A spin-5 Bose gas with collision energies 9, 3, 0, 2, 2, 4: bounds for all particle numbers

N bosons of spin f = 5 share one spatial mode, so each has 11 states. With n_F the number of pairs of total spin F = 0, 2, 4, 6, 8, 10,
H = 9 n₀ + 3 n₂ + 2 n₆ + 2 n₈ + 4 n₁₀.
Bound the ground-state energy E_N for every N, and the energy per pair e = lim 2E_N/N².

Bounds are rounded outwards (lower ones down, upper ones up), and the certificate's constant and x_F terms down. Gaps and percentages come from the printed numbers, and pair fractions are rounded to sum to 1.

The energy per pair is linear in the fractions x_F of pairs with each F, and any condensate bounds it from above. In one Zeeman state the x_F are squared Clebsch–Gordan coefficients, and the energies are about 4 for |5⟩, 3.053 for |4⟩, 2.836 for |3⟩, 2.254 for |2⟩, 2.595 for |1⟩ and 3.189 for |0⟩. The lowest has x = (0, 0, 35/143, 168/935, 252/1235, 120/323). Among all superpositions of two Zeeman states, the following have the two lowest interior minima. The state √p |4⟩ + √(1 − p) |−1⟩ has at most (58/19) p² + (9221/3553) (1 − p)² + 2.53840 p(1 − p), which is at most 2.0298 at p = 0.426. The state √p |5⟩ + √(1 − p) |−2⟩ has at most 4 p² + 2.25353 (1 − p)² + 2.83756 p(1 − p), which is at most 2.0496 at p = 0.244. Varying all 11 amplitudes gives e ≤ 1.9859, with x ≈ (0.00006, 0.06655, 0.25120, 0.07195, 0.39956, 0.21068).

For k = 1, …, 10, the rank-k multipole's square, N + 2 Σ R_k(F) n_F with the 6j symbol R_k(F) = 11{5 5 F; 5 5 k}, isn't negative. So G_k = Σ R_k(F) x_F ≥ −1/(N − 1), which tends to 0. Minimizing over the x_F under such conditions bounds e from below. Start from e ≥ 0 at x₄ = 1, and each time impose the violated one that gains most. Bounds come from the unrounded minima.
1. G₁ = (−30 x₀ − 27 x₂ − 20 x₄ − 9 x₆ + 6 x₈ + 25 x₁₀)/30 is −2/3 there. Imposing G₁ ≥ 0 gives e ≥ 1.5384, at x₄ = 3/13 and x₈ = 10/13. In its place, G₄ (which was −0.46) would give 1.4965 and G₇ (which was −0.41) would give 1.0544.
2. G₂ = (390 x₀ + 277 x₂ + 60 x₄ − 149 x₆ − 174 x₈ + 225 x₁₀)/390 is −4/13 there. Imposing G₂ ≥ 0 gives e ≥ 1.6518, at x₄ = 5/13, x₈ = 100/247 and x₁₀ = 4/19. In its place, G₃ (which was −0.19) would give 1.6300.
3. G₄ = (234 x₀ + 36 x₂ − 107 x₄ + 36 x₆ + 36 x₈ + 36 x₁₀)/234 is −0.0812 there. Imposing G₄ ≥ 0 gives e ≥ 1.9591, at x₂ ≈ 0.090, x₄ ≈ 0.252, x₈ ≈ 0.472 and x₁₀ ≈ 0.186. In its place, G₇ (which was −0.090) would give 1.9015.
4. G₃ = (−2730 x₀ − 1232 x₂ + 805 x₄ + 1036 x₆ − 924 x₈ + 900 x₁₀)/2730 is −0.065 there. Imposing G₃ ≥ 0 gives e ≥ 1.9765, at x₂ ≈ 0.070, x₄ ≈ 0.252, x₆ ≈ 0.069, x₈ ≈ 0.404 and x₁₀ ≈ 0.205.
All 10 now hold. As Σ x_F = 1,
9 x₀ + 3 x₂ + 2 x₆ + 2 x₈ + 4 x₁₀ ≥ 1.97651 + 0.56663 G₁ + 1.4298 G₂ + 4.1496 G₄ + 0.26696 G₃ + 2.27768 x₀,
so for every N, 1.97651 N(N − 1) − 6.41299 N ≤ 2E_N ≤ 1.9859 N(N − 1). This certificate is rounded.

Unrounded, the best condensate has, for k ≤ 8, G₁ ≈ 0.0065, G₂ ≈ 0.0018, G₃ ≈ 0.0055, G₄ ≈ 0.00038, G₅ ≈ 0.23, G₆ ≈ 0.15, G₇ ≈ 0.024, G₈ ≈ 0.053. With its energy rounded up to 1.9859, the excess of 0.00939 over 1.97651 comes from the certificate's terms (multiplier times value in the unrounded state), led by 0.56663·0.00648 for G₁ (39%), 1.4298·0.00176 for G₂ (27%), 4.1496·0.000381 for G₄ (17%) and 0.26696·0.00551 for G₃ (16%).

Any q of the bosons have at least the q-particle ground energy, so that energy per pair also bounds e. It can be taken for the plain H, or after subtracting the best multiples of the G_k.
q | levels | e ≥, plain | e ≥, with G_k | gap | time
2 | 6 | 0.0000 | 1.9765 | 1.7% | 1 ms
3 | 18 | 0.8961 | 1.9765 | 1.7% | 0.1 s
4 | 55 | 1.2181 | 1.9765 | 1.7% | 0.3 s
6 | 338 | 1.4356 | 1.9765 | 1.7% | 0.6 s
Gaps are shares of 28/11 − 1.9859, the gain over the mean pair energy. So 1.9765 ≤ e ≤ 1.9859. With the energy capped at that upper bound, the linear program proves that the optimal condensate has x₀ ≤ 0.005 and a spin per boson, √(30 G₁), of at most 0.71.

At finite N, the bounds on E_N are:
N | ≥ (same certificate) | ≥ (linear program at this N) | ≤ (diagonalization) | ≤ (condensate)
5 | 3.7 | 9.6 | 14.1 | 19.9
6 | 10.4 | 16.1 | 21.6 | 29.8
8 | 29.6 | 34.5 | 45.5 | 55.7
9 | 42.2 | 46.2 | 60.2 | 71.5
12 | 91.9 | 93.2 | 115.4 | 131.1